Closed walks for free fermions on the infinite kagome lattice

Each site has one fermion mode, and the number of particles is free. Letters name the sites of a cell, subscripts give the cell's coordinates, and H is the sum of h over all translations. Enclose the ground-state energy per cell, e₀, for
  (a) h = (−a₀₀†b₀₀ − a₀₀†c₀₀ − b₀₀†c₀₀ − 2b₀₀†a₁₀ − 2c₀₀†a₀₁ − 2c₁₀†b₀₁ + h.c.)
  (b) h = (−a₀₀†b₀₀ − a₀₀†c₀₀ − b₀₀†c₀₀ − 3b₀₀†a₁₀ − 3c₀₀†a₀₁ − 3c₁₀†b₀₁ + h.c.)
  (c) h = (a₀₀†b₀₀ + a₀₀†c₀₀ + b₀₀†c₀₀ − b₀₀†a₁₀ − c₀₀†a₀₁ − c₁₀†b₀₁ + h.c.)

Bounds, including intermediate ones, are rounded outwards (lower ones down, upper ones up). Percentages come from the rounded numbers as printed.

(a) Let T be the one-particle matrix, with traces per cell. Filling its negative levels gives e₀ = (tr T − S)/2, with S = tr |T|. S is bounded through the traces of powers of T, which are sums over closed walks. Here tr T = 0. Applied to each site's unit vector, T, T² and T³ give the nonzero amplitudes (with × marking repeats)
  site a (and b, c, in another order): {−2 ×2, −1 ×2}, {1 ×2, 2 ×8, 4 ×2, 10}, {−32 ×2, −19 ×2, −18, −6 ×10, −4 ×6, −2 ×6}
Their squared norms add up to tr T² = 3·10 = 30, tr T⁴ = 3·166 = 498 and tr T⁶ = 3·3574 = 10722. By Hölder's inequality, √((tr T²)³/tr T⁴) ≤ S ≤ √(n tr T²) for n sites. That is √(30³/498) ≤ S ≤ √(3·30), or 7.3632 ≤ S ≤ 9.4869.

By the rows' sums of absolute values, every level has a size x between 0 and 6. Sum over the levels a polynomial that is nonnegative there, and whose only odd power is x:
  (x − 3)²(6 − x)(x + 12) = −x⁴ + 99x² − 486x + 648, so S ≤ (−498 + 99·30 + 648·3)/486 = 736/81 ≤ 9.0865
  (x² − 7x + 11)²(x² + 14x + 60) = x⁶ − 65x⁴ + 2225x² − 7546x + 7260, so S ≤ (10722 − 65·498 + 2225·30 + 7260·3)/7546 ≤ 8.8633
Finally, e₀ = −S/2.

Hence −4.4317 ≤ e₀ ≤ −3.6816, a gap of 20% of the upper bound's depth below the spectrum's mean (at 0). A grid of wavevectors gives −4.251 (uncertified).

(b) Here tr T = 0. Applied to each site's unit vector, T, T² and T³ give the nonzero amplitudes
  site a (and b, c): {−3 ×2, −1 ×2}, {1 ×2, 3 ×8, 9 ×2, 20}, {−93 ×2, −56, −39 ×2, −12 ×10, −9 ×6, −3 ×6}
So tr T² = 3·20 = 60, tr T⁴ = 3·636 = 1908 and tr T⁶ = 3·25456 = 76368. By Hölder's inequality, √(60³/1908) ≤ S ≤ √(3·60), or 10.6399 ≤ S ≤ 13.4165.

Now x ≤ 8:
  (x − 4)²(8 − x)(x + 16) = −x⁴ + 176x² − 1152x + 2048, so S ≤ (−1908 + 176·60 + 2048·3)/1152 = 411/32 ≤ 12.8438
  (x² − 10x + 22)²(x² + 20x + 122) = x⁶ − 134x⁴ + 9252x² − 44000x + 59048, so S ≤ (76368 − 134·1908 + 9252·60 + 59048·3)/44000 = 3456/275 ≤ 12.5673
Finally, e₀ = −S/2.

Hence −6.2837 ≤ e₀ ≤ −5.3199, a gap of 18% of the upper bound's depth below the spectrum's mean (at 0). A grid of wavevectors gives −6.160.

(c) Here tr T = 0. Applied to each site's unit vector, T, T² and T³ give the nonzero amplitudes
  site a (and b, c): {−1 ×2, 1 ×2}, {−1 ×8, 1 ×4, 4}, {−7 ×2, −1 ×6, 1 ×6, 7 ×2}
So tr T² = 3·4 = 12, tr T⁴ = 3·28 = 84 and tr T⁶ = 3·208 = 624. By Hölder's inequality, √(12³/84) ≤ S ≤ √(3·12), or 4.5355 ≤ S ≤ 6.

Now x ≤ 4:
  (x − 2)²(4 − x)(x + 8) = −x⁴ + 44x² − 144x + 128, so S ≤ (−84 + 44·12 + 128·3)/144 = 23/4 = 5.75
  (2x² − 7x + 4)²(4x² + 28x + 57) = 16x⁶ − 296x⁴ + 2201x² − 2744x + 912, so S ≤ (16·624 − 296·84 + 2201·12 + 912·3)/2744 = 3567/686 ≤ 5.1998
  x(2x − 5)²(4 − x)(36x² + 324x + 845) = −144x⁶ + 4504x⁴ − 56325x² + 84500x, so S ≥ (144·624 − 4504·84 + 56325·12)/84500 ≥ 4.5848
Finally, e₀ = −S/2.

Hence −2.5999 ≤ e₀ ≤ −2.2924, a gap of 13% of the upper bound's depth below the spectrum's mean (at 0). A grid of wavevectors gives −2.370.